Weighted clusters for the transverse-field Ising antiferromagnet on the kagome lattice with bonds across the hexagons, J = (0.5, 1), h = 0.8

Spins 1/2 with Pauli matrices X, Y, Z sit on the infinite kagome lattice with bonds across the hexagons. Its 2D cell has three sites (A1 to A3), and A2(0,1) is A2 shifted by (0,1) cells. Each cell's nine bonds form two symmetry classes:
class 1, J₁ = 0.5: A1–A2, A1–A2(0,1), A1–A3, A1–A3(−1,1), A2–A3, A2–A3(−1,0) (making a connected net)
class 2, J₂ = 1: A1–A1(1,0), A2–A2(1,−1), A3–A3(0,1) (diameters of the hexagons, making chains)
H = Σ J ZᵢZⱼ − h Σ Xᵢ counts each bond once, with h = 0.8. Bound the ground-state energy per site, e.

Bounds are rounded outwards (lower ones down, upper ones up). Unless stated otherwise, gaps and percentages come from the printed numbers.

Let z₁, z₂ be the means of ⟨ZZ⟩ over each class and x that of ⟨X⟩ over the sites. Then e = z₁ + z₂ − 0.8 x. A site's X term anticommutes with its half of its bonds, of norm 2. Their squares add, so e ≥ −√(0.8² + 2²) ≥ −2.1541.

Any state bounds e from above. These repeat a unit along the given cell vectors, perhaps with commuting or disjoint gates on top, so that interval arithmetic can evaluate them on the infinite lattice.
optimized unit | repeated by | e ≤
twelve unentangled spins | (2,0) (0,2) | −1.4617
twelve spins with 36 commuting gates exp(−iθSᶻSᶻ), one a bond, in local axes | (2,0) (0,2) | −1.4654
two 12-site clusters | (3,−2) (1,2) | −1.4636
one 12-site cluster joined by three 4-site gates | (2,0) (0,2) | −1.4657

For Anderson's cluster bound, spread one cell's total couplings, 3 for z₁, 3 for z₂ and −2.4 for x, over the matching terms in a cluster, to make an operator W. Averaged over its symmetry copies, ⟨W⟩ = 3e in the ground state, so e ≥ λ/3 for its lowest eigenvalue λ. The weights can be tuned, and other terms added with weights that cancel over equivalent places, since neither changes that average. These are six of 48 clusters tried with tuned weights, each the best trade-off of bound and simplicity in its size range, except II, picked as a weaker contrast:
I, a class-1 bond with one of its nine neighbours and two further sites: A1, A2, A3, A3(0,1), A3(0,−1)
II, a square with two of its twelve neighbours: A1, A3, A3(0,1), A1(1,0), A2(1,0), A2(0,1)
III, a class-1 bond with five of its nine neighbours: A1, A2, A3, A1(−1,0), A2(−1,1), A1(1,0), A2(1,−1)
IV, A1 with its six neighbours and two further sites: A1, A1(1,0), A1(−1,0), A1(2,0), A1(−2,0), A2, A3, A2(0,1), A3(−1,1)
V, A1 with its six neighbours and four further sites: A1, A1(1,0), A1(−1,0), A1(2,0), A1(−2,0), A1(3,0), A1(−3,0), A2, A3, A2(0,1), A3(−1,1)
VI, A1 with its six neighbours and six further sites: A1, A1(1,0), A1(−1,0), A1(2,0), A1(−2,0), A2, A3, A2(0,1), A3(−1,1), A3(0,−1), A2(1,−1), A2(−1,2), A3(−1,2)

The table has certified lower bounds on e, with the number of free weights in brackets. The gap is from a row's best bound to the best trial state's energy, relative to that energy's magnitude, 1.4657.
cluster | sites | bonds by class | equal weights | tuned weights | added pair terms | added three-site terms | gap | seconds
I | 5 | 3+2 | −1.6479 | −1.5139 (3) | −1.5116 (5) | −1.5055 (7) | 2.7% | 0.1
II | 6 | 6+3 | −2.0808 | none free | none free | none free | 42% | 0.1
III | 7 | 4+4 | −1.7126 | −1.5062 (6) | −1.5029 (18) | −1.4998 (57) | 2.3% | 0.7
IV | 9 | 6+4 | −1.6591 | −1.4936 (5) | −1.4872 (15) | −1.4793 (33) | 0.93% | 3
V | 11 | 6+6 | −1.6226 | −1.4904 (7) | −1.4834 (28) | −1.4747 (102) | 0.61% | 49
VI | 13 | 8+8 | −1.6357 | −1.4919 (8) | −1.4826 (37) | not run | 1.2% | 21
On V, tuned weights close 84% of the gap from −1.6226, added pair terms 4.5% and added three-site terms 5.5%. The 5 sites of I beat the 6 of II by 0.5753.

Number the sites of V from 1 to 11. Each row's terms share its weight evenly.
for | terms | equal weight | mean in a ground state of that W | tuned weight
z₁ | 1–8, 1–9, 1–10, 1–11 | 2 | −0.443 | 2.05
z₁ | 8–9, 10–11 | 1 | −0.072 | 0.95
z₂ | 1–2, 1–3 | 1 | −0.962 | 1.99
z₂ | 2–4, 3–5 | 1 | −0.942 | 0.82
z₂ | 4–6, 5–7 | 1 | −0.884 | 0.19
x | 1 | −12/55 | 0.140 | −0.95
x | 2, 3 | −24/55 | 0.226 | −1.01
x | 4, 5 | −24/55 | 0.249 | −0.36
x | 6, 7 | −24/55 | 0.427 | −0.06
x | 8, 9, 10, 11 | −48/55 | 0.799 | −0.02
Equal weights let x be 0.140 on site 1 but 0.799 on the equivalent site 8. Tuning gives these two terms the weights −0.95 and −0.0050, and both means become 0.413 in a mixture of the tuned W's lowest states. With these rounded weights, interval Cholesky factorization proves W ≥ −4.4731, so e ≥ −1.4911. The table's −1.4904 comes from a separate certificate, with the weights tuned to seven decimals.

That optimum still tells apart operators that the lattice makes equivalent. Added terms equalize the sets (a), (b) and (c) in turn, each the best of up to four tried, using four of the 21 further free weights.
set | added terms | mean just before its turn | weight
(a) | Y₁Y₈, Y₁Y₉, Y₁Y₁₀, Y₁Y₁₁ | 0.033 | −0.144
(a) | Y₈Y₉, Y₁₀Y₁₁ | 0.661 | 0.144
(b) | X₁X₈, X₁X₉, X₁X₁₀, X₁X₁₁ | 0.144 | 0.14
(b) | X₈X₉, X₁₀X₁₁ | 0.040 | −0.14
(c) | Y₁Y₂, Y₁Y₃ | 0.101 | 0.074
(c) | Y₂Y₄, Y₃Y₅ | 0.079 | −0.063
(c) | Y₄Y₆, Y₅Y₇ | 0.068 | −0.011
The ten earlier weights are now 2.039, 0.961, 2.258, 0.61, 0.132, −1.063, −0.989, −0.251, −0.036, −0.061. With this rounding, W ≥ −4.4616, so e ≥ −1.4872, a gain of 0.0039. With unrounded weights, the three steps bring 19%, 72% and 9% of the gain. The table's −1.4834 comes from a separate certificate, with all 28 free weights tuned to seven decimals.

The best lower bound is the table's entry for V with added three-site terms, whose certificate isn't printed. So −1.4747 ≤ e ≤ −1.4657, which is 0.0040 to 0.0130 below the unentangled state's −1.4617. Diagonalizing 15 sites with periods (2,−3) (1,1) gives an uncertified −1.2506, which the upper bound rules out for the infinite lattice.
uncertified mean | optimum of cluster V | best trial state | difference × coefficient in e
z₁ | −0.3183 | −0.3138 | 0.0045
z₂ | −0.8534 | −0.8803 | −0.0269
x | 0.3787 | 0.3395 | 0.0314
The last column adds up to 0.0090, which is cluster V's gap.

Retuning cluster V, without added terms, at other values of h gives these bounds, beside its uncertified means:
h | e ≥ | z₁ | z₂ | x
0.2 | −1.3427 | −0.33 | −0.99 | 0.09
0.4 | −1.3711 | −0.33 | −0.96 | 0.19
0.6 | −1.4196 | −0.33 | −0.91 | 0.30
1 | −1.5849 | −0.32 | −0.74 | 0.53
1.2 | −1.7001 | −0.31 | −0.65 | 0.62
1.6 | −1.9739 | −0.27 | −0.51 | 0.74
Used as a trial state at another h, the original ground state has energy e + (−x)(h − 0.8), which can't be below that row's bound. Since e ≤ −1.4657, h = 1.2 gives x ≤ (−1.7001 + 1.4657)/(−0.4) ≤ 0.586 and h = 0.4 gives x ≥ (−1.3711 + 1.4657)/0.4 ≥ 0.236.